Free energy of the Ising antiferromagnet on the NbO net

The infinite NbO net has sites A, B and C in each cell (x,y,z). The bonds are A–B, A–B(−1,−1,0), A–C, A–C(−1,0,−1), B–C(0,1,0), B–C(0,0,−1) and their translates, where a bare letter means cell 0. Each site has a spin + or −, and δᵢⱼ is 1 for equal spins and 0 otherwise. The Boltzmann weight has a factor (1/2)^δᵢⱼ for each bond. Up to a shift of the energy's zero, that is H = −ΣJσᵢσⱼ with βJ = −0.347. Z sums these weights on a box of N sites with free boundaries. Bound p = lim (ln Z)/N, which is −βf per site.

Bounds are rounded outwards (lower ones down, upper ones up). Gaps and percentages come from the printed numbers.

Label sublattices by x + y + z mod 2, and give the states +, − independent probabilities (9/10, 1/10) on A₀, B₁ and C₁; (1/10, 9/10) on A₁, B₀ and C₀. By Gibbs–Bogoliubov, p is at least any state's entropy plus its mean log weight, here 0.3251 + (9/25) ln(1/2), so p ≥ 0.0755.

Order the sites by z, then y, then x, then letter, and write the weight as a product of one factor W per site, which depends on that site and on a few earlier ones, its shield. Summing over the last site turns its W into a number R(shield), and so on backwards, so each site multiplies Z by between min R and max R. Moving a positive factor from some sites in one W to their translates in another leaves p unchanged, and can make R more even. Each site is numbered 0, and its shield 1, 2, … is the first k of its list.
A: B(−1,−1,0), C(−1,0,−1), B(0,−1,0), C(0,0,−1), C(0,1,−1), C(−1,0,0), C(0,−1,0), B(−1,0,0), C(1,1,−1), C(−1,1,−1), C(−1,−1,0), B(1,−1,0)
B: A, C(0,0,−1), C(0,1,−1), C(1,1,−1), B(−1,0,0), C(−1,1,−1), C(1,2,−1), C(1,0,−1), C(−1,0,0), B(0,−1,0), C(0,2,−1), C(2,2,−1)
C: A, B(0,−1,0), C(−1,0,0), C(0,−1,0), C(−1,−1,0), B, B(1,−1,0), C(1,−1,0), B(−1,0,0), C(−2,−1,0), C(−1,−2,0), C(0,0,−1)
Shield states are listed up to reversing all spins.

With nothing moved, only the sites that interact with site 0 matter.
A: W = (1/2)^(δ₀₁ + δ₀₂), so R(++) = 1/4 + 1 = 5/4, R(+−) = 2×1/2 = 1.
B: W = (1/2)^(δ₀₁ + δ₀₂), so R(++) = 1/4 + 1 = 5/4, R(+−) = 2×1/2 = 1.
C: W = (1/2)^(δ₀₁ + δ₀₂), so R(++) = 1/4 + 1 = 5/4, R(+−) = 2×1/2 = 1.
Hence 1 × 1 × 1 ≤ e^(3p) ≤ 5/4 × 5/4 × 5/4, and 0.000 ≤ p ≤ 0.224.

At k = 3, move factors from 1,2 of A to 0,3 of B and 1,2 of C to 0,3 of A.
A: W = (1/2)^(δ₀₁ + δ₀₂) · (5/6)^δ₁₂ · (5/4)^δ₀₃, so R(+++) = 25/96 + 5/6 = 35/32, R(++−) = 5/24 + 25/24 = 5/4, R(+−+) = R(+−−) = 5/8 + 1/2 = 9/8.
B: W = (1/2)^(δ₀₁ + δ₀₂) · (6/5)^δ₀₃, so R(+++) = 3/10 + 1 = 13/10, R(++−) = 1/4 + 6/5 = 29/20, R(+−+) = R(+−−) = 3/5 + 1/2 = 11/10.
C: W = (1/2)^(δ₀₁ + δ₀₂) · (4/5)^δ₁₂, and R = 1/5 + 4/5 = 1 always.
Hence 35/32 × 11/10 × 1 ≤ e^(3p) ≤ 5/4 × 29/20 × 1, and 0.061 ≤ p ≤ 0.199.

At k = 4, move factors from 1,2 of A to 0,3 of B; 1,4 of A to 0,4 of B; 2,4 of A to 3,0 of C; 1,2 of B to 0,4 of A and 1,2 of C to 0,3 of A.
A: W = (1/2)^(δ₀₁ + δ₀₂) · (11/13)^δ₁₂ · (21/20)^(δ₁₄ + δ₂₄) · (7/6)^δ₀₄ · (11/9)^δ₀₃, so R(++++) = 0.33256 + 0.93288 ≈ 1.265, R(+++−) = 0.259 + 0.987 = 1.246, R(++−+) = 0.272 + 1.140 = 1.412, R(++−−) = 0.2115 + 1.2066 ≈ 1.418, R(+−++) = R(+−−−) = 0.749 + 0.525 = 1.274, R(+−+−) = R(+−−+) = 0.6417 + 0.6125 ≈ 1.254.
B: W = (1/2)^(δ₀₁ + δ₀₂) · (13/11)^δ₀₃ · (20/21)^δ₀₄ · (6/7)^δ₁₂, so R(++++) = 0.241 + 0.857 = 1.098, R(+++−) = 0.2532 + 0.8163 ≈ 1.070, R(++−+) = 0.204 + 1.013 = 1.217, R(++−−) = 0.214 + 0.965 = 1.179, R(+−++) = R(+−−−) = 0.563 + 0.500 = 1.063, R(+−+−) = R(+−−+) = 0.591 + 0.476 = 1.067.
C: W = (1/2)^(δ₀₁ + δ₀₂) · (20/21)^δ₀₃ · (9/11)^δ₁₂, so R(++++) = R(+++−) = 15/77 + 9/11 = 78/77, R(++−+) = R(++−−) = 9/44 + 60/77 = 303/308, and otherwise R = 41/42.
Hence, rounding outwards, 1.245 × 1.062 × 41/42 ≤ e^(3p) ≤ 1.419 × 1.218 × 78/77, and 0.085 ≤ p ≤ 0.187.

Next, arbitrary moved factors are optimized for each side separately, the lower one by a local search. The upper bound is then the Markov entropy decomposition, which replaces the entropy per site by that of a site given its shield. Gaps are relative to Δ = p, the gain over uniformly random states, which is 0.123 at the midpoint of the best bounds.
k | shield states | p ≥ | p ≤ | gap/Δ | time
2 | 6 | 0.000 | 0.224 | 182% | 0.07 s
3 | 12 | 0.065 | 0.193 | 104% | 0.08 s
4 | 24 | 0.091 | 0.161 | 57% | 0.1 s
5 | 48 | 0.095 | 0.155 | 49% | 0.1 s
6 | 96 | 0.103 | 0.148 | 37% | 0.1 s
8 | 384 | 0.106 | 0.141 | 28% | 0.3 s
10 | 1,536 | 0.110 | 0.135 | 20% | 0.8 s
12 | 6,144 | 0.113 | 0.132 | 15% | 6 s

Adding C(0,0,−1) for A, C(1,1,−1) for B and C(0,−1,0) for C at k = 4 divides the gap by 1.8, while adding C(0,1,−1) for A, B(−1,0,0) for B and C(−1,−1,0) for C at k = 5 removes 14% of it. The table's lower bounds first beat the product state's at k = 4. The Bethe approximation, 0.1178, is not excluded by the bounds. At k = 8, the upper bound is 0.224 with nothing moved, no better with one-site factors and 0.141 with pairs, as with all factors.

The local distribution that attains the k = 12 upper bound has, uncertified, ⟨δᵢⱼ⟩ = 0.276, against 0.180 in the product state. With the weight (1/2)^(δᵢⱼ) changed to w^(δᵢⱼ), the bounds on p are these.
w | product state ≥ | k = 8 ≥ | k = 8 ≤
1/5 | 0.001 | −0.485 | 0.002
1/3 | 0.012 | −0.171 | 0.023
2/5 | 0.027 | −0.050 | 0.055
1/2 | 0.075 | 0.106 | 0.141
3/5 | 0.182 | 0.2432 | 0.2526
2/3 | 0.287 | 0.3270 | 0.3305
4/5 | 0.470 | 0.48229 | 0.48257